Critical couplings of the finite-range well 1/√r + 1 in two dimensions, from Birman–Schwinger traces

In the continuum in two dimensions, H = −∇² − g v(r) (ħ = 1, mass ½), with v(r) = 1/√r + 1 for r < 1 and v = 0 beyond. Bound states with |m| = 1 appear at couplings g₁ < g₂ < …. Bound the first two from the sums Tₙ = Σⱼ gⱼ⁻ⁿ, then repeat for |m| = 2 and for |m| = 3.

Bounds are rounded outwards (lower ones down, upper ones up). Percentages come from the printed numbers.

At zero energy the radial function is r f, with f″ + 3f′/r = −g v f and f(0) = 1. It joins 1/r at r = 1 when the Jost function D(g) = f(1) + f′(1)/2 vanishes. In f = Σ(−g)ⁿfₙ, with f₀ = 1, the step from v fₙ to fₙ₊₁ turns r^p into r^(p+2)/((p + 2)(p + 4)). With D = Σ(−g)ⁿdₙ, so that dₙ₊₁ = ∫₀¹ r v fₙ dr/2:

v f₀ = 1/√r + 1
f₁ = 4r^(3/2)/21 + r²/8
d₁ = 1/3 + 1/4 = 7/12 ≈ 0.5833333
v f₁ = 4r/21 + 53r^(3/2)/168 + r²/8
f₂ = 4r³/315 + 53r^(7/2)/3234 + r⁴/192
d₂ = 2/63 + 53/1176 + 1/64 = 2609/28224 ≈ 0.09243906
v f₂ = 4r^(5/2)/315 + 1411r³/48510 + 745r^(7/2)/34496 + r⁴/192
f₃ = 16r^(9/2)/36855 + 1411r⁵/1697850 + 149r^(11/2)/284592 + r⁶/9216
d₃ = 4/2835 + 1411/485100 + 745/379456 + 1/2304 = 2949323/439084800 ≈ 0.006716978
d₄ ≈ 0.0002791767, d₅ ≈ 7.504746×10⁻⁶, d₆ ≈ 1.411205×10⁻⁷

Decimals are shown rounded, and later steps use unrounded values. D is the determinant Π(1 − g/gⱼ) of a positive kernel, so T₁ = d₁, T₂ = d₁T₁ − 2d₂, and so on by Newton's identities:

T₂ = 49/144 − 2609/14112 = 731/4704 ≈ 0.1553997
T₃ = 731/8064 − 2609/48384 + 2949323/146361600 = 77081/1355200 ≈ 0.05687795
T₄ ≈ 0.03317881 − 0.01436500 + 0.003918237 − 0.001116707 ≈ 0.02161534
T₅ ≈ 0.008269689, T₆ ≈ 0.003168079

Positivity means Tₙ^(−1/n) < g₁ < Tₙ₋₁/Tₙ. By Bonferroni's inequalities, the first zero of D cut off at order n is a lower bound for odd n and an upper one for even n. A validated node count gives 2.60940087 < g₁ < 2.60940088, and brackets give each printed bound's relative error, from the middle of that interval.

n | Tₙ^(−1/n) | Tₙ₋₁/Tₙ | zero at order n
1 | 1.71 (34%) | none | 1.71 (34%)
2 | 2.536 (2.8%) | 3.76 (44%) | none
3 | 2.6002 (0.35%) | 2.74 (5.0%) | 2.559 (1.9%)
4 | 2.6080 (0.054%) | 2.632 (0.87%) | 2.6134 (0.15%)
5 | 2.60916 (0.0092%) | 2.6139 (0.17%) | 2.60920 (0.0077%)
6 | 2.609359 (0.0016%) | 2.61032 (0.035%) | 2.6094081 (0.00028%)

Four traces also define a 2×2 Ritz problem, (T₁ − gT₂)(T₃ − gT₄) = (T₂ − gT₃)², or g² − 30.42522g + 72.87070 = 0. Its roots G₁ ≈ 2.6208 and G₂ ≈ 27.804 give g₁ ≤ 2.621, 1.9 times closer than T₃/T₄, and g₂ ≤ 27.9. Taking G₂⁻⁴ ≈ 1.67×10⁻⁶ out of T₄ raises that trace's bound from 2.608011 to g₁ ≥ 2.608061, which removes 3.6% of its error. Taking G₁⁻² ≈ 0.14559 out of T₂ gives g₂ ≥ 10.0, which is 18% below the node count's g₂ ≈ 12.249.

For |m| = 2, the divisor is (p + 2)(p + 6) and D = f(1) + f′(1)/4:
v f₀ = 1/√r + 1
f₁ = 4r^(3/2)/33 + r²/12
d₁ = 1/6 + 1/8 = 7/24 ≈ 0.2916667
v f₁ = 4r/33 + 9r^(3/2)/44 + r²/12
f₂ = 4r³/693 + 3r^(7/2)/385 + r⁴/384
d₂ = 1/99 + 9/616 + 1/192 = 1327/44352 ≈ 0.02991973
v f₂ = 4r^(5/2)/693 + 47r³/3465 + 1537r^(7/2)/147840 + r⁴/384
f₃ = 16r^(9/2)/106029 + 47r⁵/155925 + 1537r^(11/2)/7724640 + r⁶/23040
d₃ = 2/6237 + 47/69300 + 1537/3252480 + 1/9216 ≈ 0.001579947
d₄ ≈ 0.00005099186
T₂ = 49/576 − 1327/22176 = 373/14784 ≈ 0.02522998
T₃ = 373/50688 − 1327/152064 + 2774923/585446400 = 219347/65049600 ≈ 0.003371996
T₄ ≈ 0.0009834989 − 0.0007548742 + 0.0004608179 − 0.0002039675 ≈ 0.0004854751
Then g² − 64.36296g + 395.0804 = 0, so 6.737 ≤ g₁ ≤ 6.88 and, from T₂, 15.7 ≤ g₂ ≤ 57.5.

For |m| = 3, the divisor is (p + 2)(p + 8) and D = f(1) + f′(1)/6:
v f₀ = 1/√r + 1
f₁ = 4r^(3/2)/45 + r²/16
d₁ = 1/9 + 1/12 = 7/36 ≈ 0.1944444
v f₁ = 4r/45 + 109r^(3/2)/720 + r²/16
f₂ = 4r³/1215 + 109r^(7/2)/23940 + r⁴/640
d₂ = 2/405 + 109/15120 + 1/384 = 5353/362880 ≈ 0.01475143
v f₂ = 4r^(5/2)/1215 + 5071r³/646380 + 937r^(7/2)/153216 + r⁴/640
f₃ = 16r^(9/2)/229635 + 461r⁵/3231900 + 937r^(11/2)/9690912 + r⁶/46080
d₃ = 4/32805 + 5071/19391400 + 937/5056128 + 1/23040 ≈ 0.0006121628
d₄ ≈ 0.00001616076
T₂ = 49/1296 − 5353/181440 = 1507/181440 ≈ 0.008305776
T₃ = 1507/933120 − 5353/1866240 + 10744673/5850662400 = 852977/1462665600 ≈ 0.0005831661
T₄ ≈ 0.00011339341 − 0.00012252210 + 0.00011903165 − 0.00006464303 ≈ 0.00004525993
Then g² − 110.4164g + 1239.183 = 0, so 12.192 ≤ g₁ ≤ 12.68 and, from T₃, 22.1 ≤ g₂ ≤ 97.8.

In these two cases node counts give g₁ ≈ 6.7573 and 12.279, and g₂ ≈ 20.698 and 30.573, so g₂/g₁ goes from 4.69 to 3.06 and 2.49. Bargmann's 1/T₁ now falls short of g₁ by 49% and 58%, and T₂^(−1/2) by 6.8% and 11%. These intervals don't order the second |m| = 1 level and the first |m| = 3 level, which the node count puts at g ≈ 12.249 and 12.279.